Delsarte–Yudin bounds for 44 axes on ℝP² with the Riesz repulsion 1/r^(3/2)

N = 44 undirected axes in ℝ³ act as classical particles. Two at an angle θ have the distance r = sin θ. The energy E sums 1/r^(3/2) over all 946 pairs, and E₀ is its minimum.

Bounds are rounded outwards (lower ones down, upper ones up). Gaps come from the printed bounds.

With t = cos²θ, a pair has f(t) = 1/(1 − t)^(3/4). The zonal polynomials of ℝP² are P₁ = (3t − 1)/2, P₂ = (35t² − 30t + 3)/8, P₃ = (231t³ − 315t² + 105t − 5)/16, P₄ = (6435t⁴ − 12012t³ + 6930t² − 1260t + 35)/128, P₅ = (46189t⁵ − 109395t⁴ + 90090t³ − 30030t² + 3465t − 63)/256, … By the addition theorem, each structure factor S_k = 1 + (1/22) Σ_pairs P_k(t) is a sum of squares. For h = Σ c_k P_k,
E = 968 c₀ − 22 h(1) + Σ_pairs (f − h) + 22 Σ_(k≥1) c_k S_k,
so E₀ ≥ 968 c₀ − 22 h(1) if h ≤ f and c₁, c₂, … ≥ 0.

Where should h touch f? The uniform moments are ⟨t^j⟩ = 1/3, 1/5, 1/7, 1/9, 1/11, 1/13, 1/15, 1/17, … If S₁ to S_m vanished, a particle's 43 partners would have Σ t^j = 44⟨t^j⟩ − 1 = 41/3, 39/5, 37/7, 35/9, 3, 31/13, 29/15, 27/17, … up to j = m. Rule m, the Gauss or Radau quadrature for these sums, puts w partners at each root t of a polynomial. As f's derivatives are nonnegative, its Hermite interpolant there is an h ≤ f. Each has c_k ≥ 0, and proves E₀ ≥ 22 Σ w f. The last column is the rule's own 1 + Σ w P_(m+1)(t), which no real configuration can make negative. All entries are calculated from the unrounded t and w.
m | polynomial | t (w) | f(t) | lower bound | S_(m+1)
1 | 129t − 41 | 0.318 (43) | 1.332 | 1260 | −15
2 | t(205t − 117) | 0 (19.05), 0.571 (23.95) | 1.000, 1.886 | 1412 | −12
3 | 665t² − 540t + 51 | 0.109 (27.89), 0.703 (15.11) | 1.091, 2.485 | 1495.3 | −9.8
4 | t(1071t² − 1120t + 225) | 0 (12.1), 0.271 (20.4), 0.775 (10.5) | 1.000, 1.268, 3.056 | 1541.1 | −7.9
5 | 6699t³ − 8505t² + 2625t − 115 | 0.052 (19.74), 0.403 (15.33), 0.814 (7.93) | 1.041, 1.472, 3.534 | 1565.1 | −5.9
6 | t(9867t³ − 14553t² + 5985t − 595) | 0 (8.65), 0.146 (15.88), 0.494 (11.94), 0.835 (6.53) | 1.000, 1.126, 1.666, 3.861 | 1575.87 | −3.5
7 | 12870t⁴ − 21021t³ + 10395t² − 1575t + 35 | 0.027 (14.25), 0.224 (12.81), 0.540 (9.97), 0.843 (5.97) | 1.020, 1.210, 1.790, 4.001 | 1579.02 | 0.59
At m = 8, the rule has a root outside (0, 1). Rule 7 has S₉ = 9.7, S₁₀ = −3.6, S₁₁ = 0.052, S₁₂ = 0.36, S₁₃ = 0.59.

For an explicit h of degree 4, round the nodes to 0, 0.3, 0.3, 0.8, 0.8 (doubled where h is tangent). Calculated unrounded and shown to 4 decimals, f's divided differences are
order 0: 1, 1.3067, 1.3067, 3.3437, 3.3437
order 1: 1.0223, 1.4, 4.074, 12.5389
order 2: 1.259, 5.3479, 16.9298
order 3: 5.1112, 23.1637
order 4: 22.5656
h = 1 + 1.0223t + 1.259t(t − 0.3) + 5.1112t(t − 0.3)² + 22.5656t(t − 0.3)²(t − 0.8)
= 1 − 0.5201t + 11.0547t² − 26.4807t³ + 22.5656t⁴
= 1.7619 + 2.4778 P₁ + 1.8475 P₂ + 1.0834 P₃ + 0.4489 P₄.
Here f − h = t(t − 0.3)²(t − 0.8)² f⁽⁵⁾(ξ)/120 ≥ 0, h(1) = 7.6195 and E₀ ≥ 1537.

Rule 7 violates S₁₀ ≥ 0. Linear programs go further, with h ≤ f proved in interval arithmetic.
degree | k > 7 held at S_k ≈ 0 | nearest shells t (w) with w ≥ 0.01, uncertified | lower bound | next S_k ≤ −0.002 (k ≤ 24) | seconds
10 | 10 | 0.238 (11.94), 0.545 (9.72), 0.843 (5.93) | 1579.18 | S₁₁ = −3.7 | 0.04
11 | 10, 11 | 0.286 (8.05), 0.553 (9.15), 0.844 (5.87) | 1579.40 | S₁₂ = −3.4 | 0.05
12 | 10, 11, 12 | 0.386 (4.48), 0.568 (7.9), 0.845 (5.8) | 1579.61 | S₁₃ = −2.7 | 0.05
13 | 10, 11, 12, 13 | 0.459 (5.18), 0.589 (5.85), 0.845 (5.73) | 1579.76 | S₁₄ = −1.3 | 0.04
24 | 10, 11, 12, 13, 14, 17, 20, 21, 22 | 0.488 (5.94), 0.603 (4.52), 0.845 (5.71) | 1579.81 | – | 0.07

The best of 1000 numerical descents has, numerically, the point group C2h, 25 kinds of site and the Delaunay coordinations 4 (×1), 5 (×9), 6 (×29), 7 (×5), with t from 0 to 0.879. Its verified energy gives 1579.81 ≤ E₀ ≤ 1581.46. Random positions average 2480.5, so the correlation energy (the amount that the upper bound saves) is 899.0. Relative to the correlation energy, the gap is 36% at degree 1, 19% at 2, 9.6% at 3, 4.5% at 4, 1.8% at 5, 0.62% at 6, 0.27% at 7, 0.25% at 10, 0.23% at 11, 0.21% at 12, 0.19% at 13 and 0.18% at 24.

Of the remaining gap of 1.65, Σ (f − h) supplies 52.3% (all shares are uncertified, and from unrounded values). Here the trial's pairs are assigned to the relaxed optimum's nearest shell in t, for the first 7 of 9:
r | partners, relaxed | partners, trial | share of gap
0.393 | 5.71 | 6.05 | 51.2%
0.630 | 4.52 | 4.45 | 0.9%
0.716 | 5.94 | 6.14 | 0.2%
0.846 | 2.92 | 2.55 | under 0.1%
0.875 | 5.72 | 5.5 | under 0.1%
0.927 | 4.97 | 5.59 | under 0.1%
0.975 | 4.69 | 3.77 | under 0.1%
The S_k supply 47.7%, with 15.1% from those that the next table leaves out. Forbidding P_k at degree 24 adds the last column to the relative gap. A 0 means zero within the solvers' tolerance.
k | c_k | relaxed S_k | trial S_k | share of gap | loss
1 | 2.87 | 0 | 0.00021 | 0.8% | 64%
2 | 2.40 | 0 | 0.00083 | 2.7% | 31%
5 | 0.545 | 0 | 0.0083 | 6.0% | 3.5%
6 | 0.223 | 0 | 0.015 | 4.5% | 1.4%
7 | 0.0569 | 0 | 0.059 | 4.5% | 0.39%
8 | 0 | 2.1 | 2.7 | 0% | 0
9 | 0 | 5.4 | 3.9 | 0% | 0
10 | 0.0143 | 0 | 0.35 | 6.6% | 0.051%
11 | 0.0207 | 0 | 0.27 | 7.5% | 0.042%

No slack term can exceed the gap, so a ground state has every r ≥ 0.23 (by interval bounds on the last f − h; the trial's least is 0.347) and S₁ ≤ 1.65/(22c₁) ≤ 0.027.